Deep tunnelling of CF₃ in (trifluoromethyl)phosphine

The CF₃ group of (trifluoromethyl)phosphine (SMILES FC(F)(F)P) turns about its C–P bond. In cm⁻¹, on 2π-periodic functions,

H = −4.41 d²/dφ² + V, V = 818(1 − cos 3φ)/2 − 7(1 − cos 6φ)/2.

V was fitted to MP2/def2-TZVPP energies along a relaxed scan, and F = 4.41 comes from the reduced moment of inertia; the rounded numbers define H.

The ground state, of energy E₀, has period 2π/3. The lowest level whose state gains a phase exp(2πi/3) over that angle lies higher by δ. Bound δ without subtracting two energies. All claims are about this model, not about experiment.

Bounds on E₀, δ and the integrals M and R are rounded outwards (lower ones down, upper ones up), but the tabulated q± and ψ± to the nearest. Ratios, percentages and bounds on δ come from the printed numbers.

Put θ = 3φ, let ψ be the ground state, and write M = ∫ψ² dθ and R = ∫ψ⁻² dθ over one period. Write the other state as fψ, with f(θ + 2π) = exp(2πi/3)f(θ). Then δ = min 39.69∫ψ²|f′|²/∫ψ²|f|². Over any period f changes by √3|f|, so by Cauchy–Schwarz 3|f|² ≤ R∫ψ²|f′|², and δ ≥ 119.07/(MR). Since 4·7 < 818, V rises all the way from θ = 0 to π, and ψ falls. Now try f = 1 + (exp(2πi/3) − 1)t, with t(θ) = R⁻¹∫₀^θ ψ⁻². It has |f|² = 1 − 3t(1 − t), and ψ²t ≤ θ/R up to π, so ∫ψ²|f|² ≥ M − 3π²/R and δ ≤ 119.07/(MR − 3π²).

A rough E₀ is enough. With c = cos θ, exp(2.1c) has local energy 226.9671 − 325.651c + 182.0329c² ≥ 81.3, which is Barta's lower bound. The state cos^8(θ/2) has ⟨c⟩ = 8/9 and energy 39.69·8²/60 + 818/18 − 7·17/(9·10) ≈ 42.34 + 45.44 − 1.32. So 81.3 ≤ E₀ ≤ 86.5.

Start at the barrier top with ψ = 1, ψ′ = 0, and follow ψ″ = qψ, q = (V − E₀)/39.69, into the well. By Sturm's comparison a larger q makes ψ larger. On 6 steps of 30°, use q₊ = (max V − 81.3)/39.69 or q₋ = (min V − 86.5)/39.69, with values of ψ± at each step's end:

θ | V | q₋ | q₊ | ψ₋ | ψ₊
180° to 150° | 818.0 to 761.5 | 17.01 | 18.56 | 4.39 | 4.82
150° to 120° | 761.5 to 608.3 | 13.15 | 17.14 | 30.8 | 42.5
120° to 90° | 608.3 to 402.0 | 7.949 | 13.28 | 153 | 306
90° to 60° | 402.0 to 199.3 | 2.841 | 8.080 | 478 | 1540
60° to 30° | 199.3 to 53.0 | −0.8429 | 2.972 | 867 | 4850
30° to 0° | 53.0 to 0.0 | −2.179 | −0.7119 | held | 8990

The first entries are cosh(4.124π/6) and cosh(4.308π/6). ψ₋ is held constant from the step on which it would turn down, since the true ψ keeps rising. Integrating exactly, M ≤ 2∫ψ₊² ≤ 6.45×10⁷ and R ≤ 2∫ψ₋⁻² ≤ 0.486, which already proves δ ≥ 3.79×10⁻⁶ cm⁻¹. The table refines the steps, and its starred rows use 86.227 ≤ E₀ ≤ 86.229, from 11 plane waves and a Schur complement.

steps | M | R | δ | upper/lower | time
6 | [1400000, 6.45×10⁷] | [0.464, 0.486] | [3.79×10⁻⁶, 0.000184] | 49 | 1 ms
20 | [5960000, 2.02×10⁷] | [0.4652, 0.4698] | [1.25×10⁻⁵, 4.30×10⁻⁵] | 3.4 | 2 ms
100 | [9340000, 1.32×10⁷] | [0.4658, 0.4681] | [1.92×10⁻⁵, 2.74×10⁻⁵] | 1.43 | 7 ms
500 | [1.02×10⁷, 1.21×10⁷] | [0.4660, 0.4679] | [2.10×10⁻⁵, 2.51×10⁻⁵] | 1.20 | 30 ms
2500 | [1.03×10⁷, 1.19×10⁷] | [0.4660, 0.4678] | [2.13×10⁻⁵, 2.49×10⁻⁵] | 1.17 | 200 ms
2500* | [1.0453×10⁷, 1.0547×10⁷] | [0.467649, 0.467671] | [2.413×10⁻⁵, 2.436×10⁻⁵] | 1.0095 | 200 ms
20000* | [1.0493×10⁷, 1.0506×10⁷] | [0.4676585, 0.4676618] | [2.4234×10⁻⁵, 2.4265×10⁻⁵] | 1.0013 | 1.4 s

At 2500 steps the rough E₀ accounts for 94% of ln(upper/lower). In the end E₀ is known to 0.002 cm⁻¹ and δ to 3.1×10⁻⁸, or 0.13% of itself; subtraction would need both levels to 10 digits (uncertified, it gives 2.4249×10⁻⁵). Half a tunnelling period of the CF₃ group in (trifluoromethyl)phosphine is about 6.9×10⁻⁷ s. Mathieu's deep-well formula 238.14·√(2/π)·s^(3/4)·exp(−4√s), with s = 818/39.69 ≈ 20.6097 and the term −7(1 − cos 6φ)/2 ignored, gives 2.39×10⁻⁵, or 0.986 times the lower bound.

Gaps and ratios use the printed bounds unless stated. Intermediate decimals and uncertified values are each rounded from full precision. The final bounds are the row with 20000 steps, and the worked staircase is the first row.